Searching for the best lower bound from a fixed number of operators: 4 electrons in 5 orbitals of [CH₂=CHCH₂···H···H]⁺ with H1 2.38 Å from C2 and 0.78 Å from H10

The reacting complex [CH₂=CHCH₂···H···H]⁺, with H1 2.38 Å from C2 and 0.78 Å from H10, in a straight line. Bond lengths in Å: C2–C3 1.49; C3–C4 1.32. We keep 4 electrons in 5 localized RHF/6-31G orbitals, and freeze the other 20. Filled in the mean field: 1 = σ(H1–H10), 2 = π(C2–C3–C4). Empty: 3 = σ*(H1–H10), 4 = π*(C3–C4), 5 = π*(C2–C3).

Let a_p and b_p remove an up and a down electron from orbital p, and E_pq = a_p†a_q + b_p†b_q. Then H = Σ h_pq E_pq + ½ Σ (pq|rs) (E_pq E_rs − δ_qr E_ps) is defined by these rounded integrals, with h_pq = h_qp and (pq|rs) = (qp|rs) = (rs|pq). Any others are set to zero. That can drop small repulsion integrals. With that and the rounding, this H is only a model of the active space. Energies are in millihartree.
h11 = −1675, h22 = −1376, h33 = −985, h44 = −997, h55 = −1165, h12 = −9, h13 = −50, h14 = 6, h15 = 20, h23 = −10, h24 = −70, h25 = −5, h34 = −2, h35 = −56, h45 = −59
(11|11) = 630, (11|22) = 150, (11|33) = 617, (11|44) = 130, (11|55) = 212, (22|22) = 422, (22|33) = 148, (22|44) = 421, (22|55) = 346, (33|33) = 648, (33|44) = 128, (33|55) = 211, (44|44) = 514, (44|55) = 280, (55|55) = 548
(13|13) = 167, (15|15) = 9, (24|24) = 111, (25|25) = 77, (45|45) = 22
(11|12) = −7, (11|13) = 10, (11|14) = −12, (11|15) = −46, (11|23) = 15, (11|24) = 18, (11|25) = 28, (11|34) = 5, (11|35) = −9, (22|13) = 20, (22|15) = 16, (22|23) = −13, (22|24) = 34, (22|25) = −50, (22|34) = −6, (22|45) = −25, (33|12) = −7, (33|13) = −11, (33|14) = −12, (33|15) = −43, (33|23) = 16, (33|24) = 18, (33|25) = 29, (33|34) = 5, (33|35) = −8, (44|13) = 14, (44|14) = 7, (44|15) = 12, (44|23) = −12, (44|24) = −43, (44|25) = −81, (44|45) = −5, (55|12) = 12, (55|13) = 39, (55|15) = 29, (55|23) = −8, (55|24) = 61, (55|25) = 88, (55|34) = −5, (55|35) = −12, (55|45) = −9
(12|13) = 7, (12|25) = 6, (13|25) = 9, (13|35) = −15, (15|25) = 6, (24|45) = −43, (25|35) = −6, (25|45) = 17

E₀ is the lowest energy of this finite-basis H for 4 electrons with total spin 0. ⟨H⟩ is linear in the moments γ_pq = ⟨E_pq⟩ and Γ(pq|rs) = ⟨E_pq E_rs⟩ − δ_qr γ_ps, the spin-free one- and two-electron reduced density matrices (RDMs). As H is real, we can take the state to be real, with γ_pq = γ_qp and Γ(pq|rs) = Γ(rs|pq) = Γ(qp|sr). Minimizing ⟨H⟩ over all values of the moments that meet a chosen set of necessary conditions is a semidefinite program, and gives a lower bound (the variational 2-RDM method, or bootstrap).

Our operators are the excitations E_pq, the triplet excitations M_pq = √6 b_p†a_q, the singlet pairs S_pq = b_q a_p + b_p a_q, the triplet pairs T_pq = √6 a_q a_p, the hole pairs S† and T†, and c_p = √2 a_p and c†. The square roots only clear fractions. Averaging a state over all directions of its spin leaves γ and Γ unchanged, so we always do so, for trial states too. Then γ and Γ determine the averages of our operators' products. Normal ordering gives
⟨S_pq†S_rs⟩ = Γ(pr|qs) + Γ(ps|qr)

The N-representability conditions that we impose are:
- Sum rules, two for the number of electrons and one for the total spin: Σ γ_pp = 4, Σ_r Γ(pq|rr) = 3γ_pq and Σ_r Γ(pr|rq) = 0.
- Box bounds: 0 ≤ γ_pp ≤ 2, 0 ≤ Γ(pp|qq) ≤ 4, and any other γ is within ±1 and Γ within ±2.
- ⟨A†A⟩ ≥ 0 for each single operator A above.
- The square O†O has ⟨O†O⟩ ≥ 0 for every real combination O of the operators in a chosen basis, so that their moment matrix ⟨A†B⟩ is positive semidefinite. It has a block for each type of operator, and the constant 1 counts as type E. Complete blocks give the P (S, T), Q (S†, T†) and G (E, M) conditions.

This H is small enough to diagonalize, so we do that first. To make a trial state, we take the main kets of the exact lowest state, and optimize and round their amplitudes. This trial state, which we don't normalize, gives an upper bound. In its kets, pq creates the singlet pair a_p†b_q† + a_q†b_p†, and pp creates a_p†b_p†.
ψ = 500|11 22⟩ − 72|11 44⟩ − 59|22 33⟩ − 52|11 55⟩ − 16|11 45⟩ − 10|11 24⟩ + 10|11 25⟩ + 8|33 44⟩ + 6|33 55⟩ + 5|14 22⟩ + 4|12 55⟩ − 3|11 35⟩ − 3|13 25⟩ − 3|22 35⟩ − 3|22 55⟩ + 2|13 55⟩ + 2|33 45⟩
Its energy is U ≈ −4494.354, and its correlation energy, counted from its first ket, is 44. The orbitals hold 1.97, 1.93, 0.03, 0.04 and 0.02 electrons, each rounded separately. By the gap we mean U minus the lower bound, and by a gain or loss a rise or fall of the lower bound. We also solve with complete blocks beforehand, and use that bound and E₀ to judge our progress and decide when to stop.

We start with these operators in the basis:
Complete blocks: E, M, S†, T†
The bound is then −4509.66.

We may add 6 operators, and want the smallest gap. We first choose them greedily. At each step we look for single operators or small groups that would rule out the current minimizer, and shortlist them, mainly by cheap estimates that use ψ. We try each candidate by solving again, and keep the one that raises the bound most per operator. Those that we show or work through are picked afterwards: the winner, and a sample that favours large gains and violations. Choices are made before rounding, and ties or very near ties are broken arbitrarily. Gains, losses and computed bounds follow from the rounded gaps, so a very small gain or loss shows as zero. Moments, matrix entries, weights and other diagnostics are each rounded from unrounded values, so they can disagree in the last digits, or show as zero when small. Numbers are computed in floating point unless they are called proved. Proved bounds are rounded outwards, and the windows between them come from the printed numbers, as do percentages. By the minimizer we mean the optimal moments, taken near their analytic centre if they aren't unique.

The dual solution is a certificate: it writes ⟨H⟩ as the bound plus nonnegative terms, such as weighted squares. A term's slack is its value in ψ, so the slacks add up to the gap and show where the bound, or ψ, falls short. In a tight certificate, an operator's square can therefore have a large weight only if the operator nearly annihilates ψ. A certificate's split into squares isn't unique, so squares that we quote in different places can come from different splits. In tables, O combines the new operators, and perhaps some already in the basis, so that its square has a negative average at the minimizer.

Step 1. The gap is 15.31. We try 22 candidates, and show 6.
Slack in each block or other part of the certificate, leaving out any that rounds to zero: E 10.2, M 4.6, S† 0.5.
Terms with most slack, taking at most one from each block: the square of E44 + 0.57 E22 − 0.55 E25 − 1.93 + … with weight 198 has 6.2; the square of M25 − 0.65 M54 + 0.52 M45 − 0.45 M44 + … with weight 17 has 2.4.
The off-diagonal moments that lower the minimizer's energy most, relative to ψ, are Γ(25|25) = −0.34 (−0.20 in ψ; coefficient 77 in ⟨H⟩, counting every term with this moment), Γ(24|24) = −0.37 (−0.28 in ψ; coefficient 111 in ⟨H⟩) and Γ(25|55) = −0.035 (−0.004 in ψ; coefficient 176 in ⟨H⟩).
add | O | ⟨O†O⟩ | in ψ | gain
S22, S44 | S44 + 0.2 S22 | −0.080 | 0.012 | 3.40
S22, S44, S55 | S44 + S55 + 0.4 S22 | −0.50 | 0.090 | 10.35
S22, S55 | S55 + 0.2 S22 | −0.086 | 0.036 | 2.99
S25, S55 | S25 + 0.9 S55 | −0.059 | 0.022 | 1.34
T13, T15 | T13 − 0.2 T15 | −0.010 | 0.0016 | 0.65
T24, T25 | T24 − T25 | −0.091 | 0.0013 | 1.64
We keep S22, S44 and S55. To see why S44 and S22 go together, note that S44|11 44⟩ = S22|11 22⟩. These kets have amplitudes −72 and 500 in ψ, so they cancel in S44 + 0.14 S22. Its square averages to 0.00008 in ψ, against 0.080 for S44 alone. The new certificate has S22 in the square of S44 + 0.67 S55 + 0.24 S22, with weight 68, and its cross terms with S22 supply 65 of the coefficient 111 of Γ(24|24) in ⟨H⟩.

Step 2. The gap is 4.96. We try 22 candidates.
Off the diagonal, the energy is lowered most by Γ(24|24) = −0.31 (−0.28 in ψ; coefficient 111 in ⟨H⟩), Γ(25|55) = −0.024 (−0.004 in ψ; coefficient 176 in ⟨H⟩) and Γ(13|13) = −0.253 (−0.232 in ψ; coefficient 167 in ⟨H⟩).
As a check, we then solve for each operator not yet in block S, with these gains: S11 → 0.11; S12 → 0.07; S13 → 0.01; S14 → 0.04; S15 → 0.12; S23 → 0.05; S24 → 1.27; S25 → 1.30; S33 → 0.02; S34 → 0.01; S35 → 0.05; S45 → 0.01.
The best of these is also the best of our candidates. We keep S25, which takes a singlet pair from π(C2–C3–C4) and π*(C2–C3). Since S25 takes an electron from the nearly empty π*(C2–C3), it nearly annihilates ψ, and its square averages to only 0.0021 there. The new certificate has S25 in the square of S55 + 0.98 S25 − 0.54 S44 + …, with weight 44, and its cross terms with S25 supply 171 of the coefficient 176 of Γ(25|55) in ⟨H⟩.

Step 3. The gap is 3.66. We try 22 candidates, and show 6.
Slack by part: single operators 0.10, E 2.15, M 0.83, S 0.14, S† 0.44.
Terms with most slack: the square of E33 + 0.92 E11 + 0.83 E25 − 0.79 E44 + … with weight 62 has 1.0; the square of S11† − 0.32 S15† − 0.16 S14† + 0.13 S33† + … with weight 37 has 0.37.
Off the diagonal, the energy is lowered most by Γ(13|13) = −0.246 (−0.232 in ψ; coefficient 167 in ⟨H⟩), Γ(25|25) = −0.229 (−0.201 in ψ; coefficient 77 in ⟨H⟩) and Γ(11|15) = 0.015 (0.000 in ψ; coefficient −92 in ⟨H⟩).
The minimizer has Γ(25|25) = −0.229 (−0.201 in ψ; coefficient 77 in ⟨H⟩) and Γ(15|45) = −0.008 (0.000 in ψ; coefficient 0 in ⟨H⟩). For A = S44, B = S55, C = S14 and D = S22,
⟨A†A⟩ = 2Γ(44|44) = 0.0864
⟨A†B⟩ = 2Γ(45|45) = 0.0642, ⟨B†B⟩ = 2Γ(55|55) = 0.0623
⟨A†C⟩ = 2Γ(14|44) = −0.0070, ⟨B†C⟩ = 2Γ(15|45) = −0.0157, ⟨C†C⟩ = Γ(11|44) + Γ(14|41) = 0.038
⟨A†D⟩ = 2Γ(24|24) = −0.5677, ⟨B†D⟩ = 2Γ(25|25) = −0.457, ⟨C†D⟩ = 2Γ(12|42) = 0.015, ⟨D†D⟩ = 2Γ(22|22) = 3.817
So O = A + 0.9B + 0.4C + 0.25D has ⟨O†O⟩ = −0.0063, against 0.0095 in ψ.
Adding S14 gains 0.06.
Other candidates:
add | O | ⟨O†O⟩ | in ψ | gain
S13 | S13 + 0.7 S25 + 0.4 S55 | −0.023 | 0.0034 | 0.25
S15 | S55 + 0.8 S25 + 0.7 S15 + 0.1 S22 | −0.028 | 0.010 | 0.47
S24 | S24 − 0.5 S44 + 0.4 S55 | −0.013 | 0.0005 | 0.76
S35 | S44 + S55 − 0.9 S35 + 0.26 S22 | −0.029 | 0.0017 | 0.13
T13, T15 | T13 − 0.3 T15 | −0.0093 | 0.0044 | 0.48
We keep S24, which takes a singlet pair from π(C2–C3–C4) and π*(C3–C4). Since S24 takes an electron from the nearly empty π*(C3–C4), it nearly annihilates ψ, and its square averages to only 0.0017 there. The new certificate has S24 in the square of S24 − 0.34 S44 − 0.19 S25 + 0.08 S55 + …, with weight 143.

Step 4. The gap is 2.900. We try 10 candidates, and show 7.
The minimizer has Γ(15|25) = −0.06 (−0.02 in ψ; coefficient 12 in ⟨H⟩) and Γ(25|55) = −0.009 (−0.004 in ψ; coefficient 176 in ⟨H⟩). For A = S55, B = S44, C = S25 and D = S12,
⟨A†A⟩ = 2Γ(55|55) = 0.0573
⟨A†B⟩ = 2Γ(45|45) = 0.0634, ⟨B†B⟩ = 2Γ(44|44) = 0.084
⟨A†C⟩ = 2Γ(25|55) = −0.0180, ⟨B†C⟩ = 2Γ(24|54) = −0.0117, ⟨C†C⟩ = Γ(22|55) + Γ(25|52) = 0.010
⟨A†D⟩ = 2Γ(15|25) = −0.123, ⟨B†D⟩ = 2Γ(14|24) = 0.055, ⟨C†D⟩ = Γ(12|25) + Γ(15|22) = 0.012, ⟨D†D⟩ = Γ(11|22) + Γ(12|21) = 1.91
So O = A − 0.7B + 0.6C + 0.1D has ⟨O†O⟩ = −0.010, against 0.014 in ψ.
Adding S12 gains 0.265.
Other candidates:
add | O | ⟨O†O⟩ | in ψ | gain
S11 | S55 + 0.5 S25 + 0.1 S22 + 0.05 S11 | −0.0073 | 0.0085 | 0.284
S15 | S55 + 0.9 S25 + 0.6 S15 + 0.1 S22 | −0.019 | 0.0078 | 0.375
S23 | S55 + 0.8 S25 − 0.5 S23 + 0.1 S22 | −0.0070 | 0.0070 | 0.108
S33 | S25 + 0.8 S55 + 0.6 S33 − 0.5 S44 | −0.022 | 0.023 | 0.103
S35 | S55 − 0.7 S35 + 0.1 S22 | −0.012 | 0.0005 | 0.173
S45 | S24 − 0.6 S45 | −0.0021 | 0.00021 | 0.195
We keep S15, which takes a singlet pair from σ(H1–H10) and π*(C2–C3). The new certificate has S15 in the square of S25 + 0.99 S55 + 0.27 S15 − 0.26 S24 + …, with weight 54, and its cross terms with S15 supply all of the coefficient 58 of Γ(15|55) in ⟨H⟩.

With 6 operators added, the bound is −4496.879 and the gap is 2.525.

Later choices can make earlier ones redundant, so we next try swaps. We take out each of the added operators in turn, try up to 20 likely others in its place, and list the best of them. For up to seven rounds we make the best swap, unless it gains very little. After the first round, a table may show only the best swap and a random sample of the others.

Swap 1. The gap is 2.525.
Slack by part: single operators 0.04, E 1.14, M 0.70, S 0.15, S† 0.50.
take out | gap without it | put in | gap then
S15 | 2.900 | S11 | 2.616
S22 | 11.45 | S45 | 10.98
S24 | 3.19 | S13 | 2.857
S25 | 3.59 | S45 | 3.15
S44 | 6.70 | S13 | 6.25
S55 | 6.78 | S45 | 6.01
These swaps would gain very little, if anything, so we stop.

A greedy search favours the blocks that it has already opened. So for each block that lacks more than 5 operators at the start, we also try filling it first, and using the others only once it stops gaining. In both stages we undo any last steps that gain little per operator. These are the operators picked, with the gap after each:
Block S first: we end with the same operators as the greedy search.
Block T first: T24 and T25 → 13.67; T13 and T15 → 12.74; S22 and S55 → 9.22.
We also try a beam search, with a tighter shortlist. It extends each basis by only its most promising candidates, and keeps the best four such bases of each size, counting those with equal gaps as one. It picks these, with the gap after each: S22, S44 and S55 → 4.96; S24 → 3.69; S11 and S33 → 2.388.

We can also work downwards, by completing blocks and then repeatedly dropping the new operators that the certificate needs least, until few enough are left:
blocks completed | new operators | gap with them all | left after pruning | gap
S | 15 | 0.923 | S11, S22, S24, S33, S44, S55 | 2.388
all | 35 | 0.609 | S11, S22, S24, S33, S44, S55 | 2.388
We also try completing block T, but even that doesn't beat the greedy choice, so we don't prune it.

The best choice that we kept is S11, S22, S24, S33, S44 and S55, with a gap of 2.388 against the greedy 2.525. It has 4 operators in common with the greedy choice.

Completing every block, which gives all of P, Q and G, would leave a gap of 0.609. Adding the T1 and T2 conditions as well, ⟨O†O + OO†⟩ ≥ 0 for every cubic O, would leave 0.161.

The sum-of-squares certificate for the conditions that we chose, rounded to rational numbers and verified in exact arithmetic, proves E₀ ≥ −4496.742. These are some of its main squares:
weight | operator | slack
227 | E33 + 0.96 E11 − 0.2 E15 − 1.8 + … | 0.47
215 | E13 + 0.12 E31 − 0.1 E44 + 0.14 + … | 0.18
143 | S33 + 0.12 S11 + … | 0.03
88 | S44 + 0.5 S55 + 0.21 S22 + … | 0.07
66 | S11† − 0.16 S15† − 0.13 S13† + 0.12 S33† + … | 0.11
32 | M24 + 0.64 M54 + 0.61 M45 − 0.31 M25 + … | 0.22
The sum E11 + E33 counts the electrons in σ(H1–H10) and σ*(H1–H10) together, and that number fluctuates much less than its parts: its variance is 0.00059 in ψ, against 0.054 for E33 alone.

With the trial state, we have proved −4496.742 ≤ E₀ ≤ −4494.354, a window of 2.388, or 5.4% of ψ's correlation energy. Our earlier diagonalization gave E₀ ≈ −4494.515, so the lower bound is off by 2.227 and the upper by 0.161.